Onsager's bound for 6 fermions with three internal states around a charge 6

In atomic units and in the continuum, six fermions of unit mass, each with three internal states, around a fixed charge 6 have H = Σ (pᵢ²/2 − 6/rᵢ) + Σ 1/rᵢⱼ, with 15 pairs. Bound the lowest energy E.

Final and intermediate bounds are rounded outwards (lower ones down, upper ones up), with their coefficients rounded in the safe direction. Gaps and percentages come from the printed numbers.

1. Bare shells. The repulsion is positive and can be dropped. The levels −18/n², with 3n² places each, fill as 3, 3, so E ≥ −18·(3 + 3/4) = −67.5.

2. Screened shells. Let v = δ/(e^(δr) − 1). Lowering the centrifugal 1/r² to v² + δv makes −6v solvable (Eckart), with levels −(6/n − nδ/2)²/2 for all ℓ < n. Once n²δ ≥ 12 a level counts as 0, which is higher. Their filled sum is at least
S = −(3/2)(6 − δ/2)² − (3/2)(3 − δ)² = −135/2 + 18δ − 15δ²/8.
A cloud with potential Q(1/r − v) turns p²/2 − 6/r into Q/6 of the screened operator plus 1 − Q/6 of the bare one, and each is filled separately.

3. One kernel for everything. The kernel w = 1/r − v has a positive Fourier transform (Mathieu's inequality), and w(0) = δ/2. So the w-energy of 6 unit charges and a central −Q, self-energies included, isn't negative: Σ 1/rᵢⱼ ≥ QΣ w(rᵢ) − (6 + Q²)δ/4. Here and below, the rows show the best Q from a scan of integers, and a few others.
Q = 3: E ≥ (1/2)S − (1/2)·67.5 − (6/4 + 9/4)δ ≥ −67.5 + 5.25δ − 0.9375δ², at least −60.15 for δ = 2.8.
Q = 4: E ≥ (2/3)S − (1/3)·67.5 − (6/4 + 16/4)δ ≥ −67.5 + 6.5δ − 1.25δ², at least −59.05 for δ = 2.6.
Q = 6: E ≥ S − (6/4 + 36/4)δ ≥ −67.5 + 7.5δ − 1.875δ², at least −60 for δ = 2.

4. Onsager's inequality. The kernel (1 − e^(−μr))/r < 1/r is positive definite, and completing its square about a potential u(r)/r with u(0) = 0 gives Σ 1/rᵢⱼ ≥ Σ u(rᵢ)/rᵢ − ½∫(u′² + u″²/μ²)dr − 3μ. For u = Q(1 − rv) the integral term is Q²(δ + δ³/(5μ²))(15 − π²)/36, and (15 − π²)/36 < 1/7. The best μ/δ is near (2Q²/105)^(1/3).
Q = 3, μ = 0.56δ: E ≥ (1/2)S − (1/2)·67.5 − (9/7 + 9/(35·0.56²) + 6·0.56/2)δ ≥ −67.5 + 5.214δ − 0.9375δ², at least −60.26 for δ = 2.8.
Q = 4, μ = 0.67δ: E ≥ (2/3)S − (1/3)·67.5 − (16/7 + 16/(35·0.67²) + 6·0.67/2)δ ≥ −67.5 + 6.685δ − 1.25δ², at least −58.57 for δ = 2.7.
Q = 6, μ = 0.88δ: E ≥ S − (36/7 + 36/(35·0.88²) + 6·0.88/2)δ ≥ −67.5 + 8.888δ − 1.875δ², at least −56.97 for δ = 2.4.

5. A trial state. For this bound, take the filling 1s³ 2p³, which needn't be the atom's own. Average over determinants and drop exchange. By Newton's theorem each pair repels by at most ⟨1/r⟩ of its later member, so each subshell sees a point charge Z* and can be hydrogenic. Within a nodeless one there is a further factor 1 − C(4n, 2n)/16ⁿ, at most 5/8 for 1s and 0.73 for 2p.
1s³: Z* = 6 − 5/8 = 5.375, energy −3·5.375²/2 ≤ −43.33
2p³: Z* = 6 − 3 − 0.73 = 2.27, energy −3·2.27²/8 ≤ −1.93
The sum gives E ≤ −45.26.

Result: −56.97 ≤ E ≤ −45.26. Relative to the trial state's total binding, 45.26, the gaps are 49.1% (no repulsion), 30.5% (Onsager, one kernel) and 25.9% (Onsager). Screening with Q = 6 closes 47.3% of the first gap.

Second case. Six fermions of unit mass, each with three internal states, around a fixed charge 7 have H = Σ (pᵢ²/2 − 7/rᵢ) + Σ 1/rᵢⱼ, with 15 pairs.

1. Bare shells. The levels −49/(2n²), with 3n² places each, fill as 3, 3, so E ≥ −(49/2)·(3 + 3/4) = −735/8 ≥ −91.88.

2. Screened shells. Their filled sum is at least
S = −(3/2)(7 − δ/2)² − (3/2)(7/2 − δ)² = −735/8 + 21δ − 15δ²/8.

3. Onsager's inequality. The kernel (1 − e^(−μr))/r < 1/r is positive definite, and completing its square about a potential u(r)/r with u(0) = 0 gives Σ 1/rᵢⱼ ≥ Σ u(rᵢ)/rᵢ − ½∫(u′² + u″²/μ²)dr − 3μ. The best μ/δ is near (2Q²/105)^(1/3).
Q = 3, μ = 0.56δ: E ≥ (3/7)S − (4/7)·91.88 − (9/7 + 9/(35·0.56²) + 6·0.56/2)δ ≥ −91.88 + 5.214δ − 0.8036δ², at least −83.43 for δ = 3.2.
Q = 4, μ = 0.67δ: E ≥ (4/7)S − (3/7)·91.88 − (16/7 + 16/(35·0.67²) + 6·0.67/2)δ ≥ −91.88 + 6.685δ − 1.072δ², at least −81.46 for δ = 3.1.
Q = 6, μ = 0.88δ: E ≥ (6/7)S − (1/7)·91.88 − (36/7 + 36/(35·0.88²) + 6·0.88/2)δ ≥ −91.88 + 8.888δ − 1.608δ², at least −79.61 for δ = 2.8.
Q = 7, μ = 0.98δ: E ≥ S − (49/7 + 49/(35·0.98²) + 6·0.98/2)δ ≥ −91.88 + 9.602δ − 1.875δ², at least −79.59 for δ = 2.6.

4. A trial state.
1s³: Z* = 7 − 5/8 = 6.375, energy −3·6.375²/2 ≤ −60.96
2p³: Z* = 7 − 3 − 0.73 = 3.27, energy −3·3.27²/8 ≤ −4.00
The sum gives E ≤ −64.96.

Result: −79.59 ≤ E ≤ −64.96. Relative to the trial state's total binding, 64.96, the gaps are 41.4% (no repulsion) and 22.5% (Onsager). Screening with Q = 7 closes 45.7% of the first gap.

Rescaling step 1 shows that a state with kinetic energy T has a nuclear attraction of at most 2√(91.88T). In the state of energy E, T = −E ≥ 64.96 by the virial theorem, and the repulsion is the attraction less 2T. That falls with T here, so ⟨Σ 1/rᵢⱼ⟩ ≤ 2√(91.88·64.96) − 2·64.96 ≤ 24.6.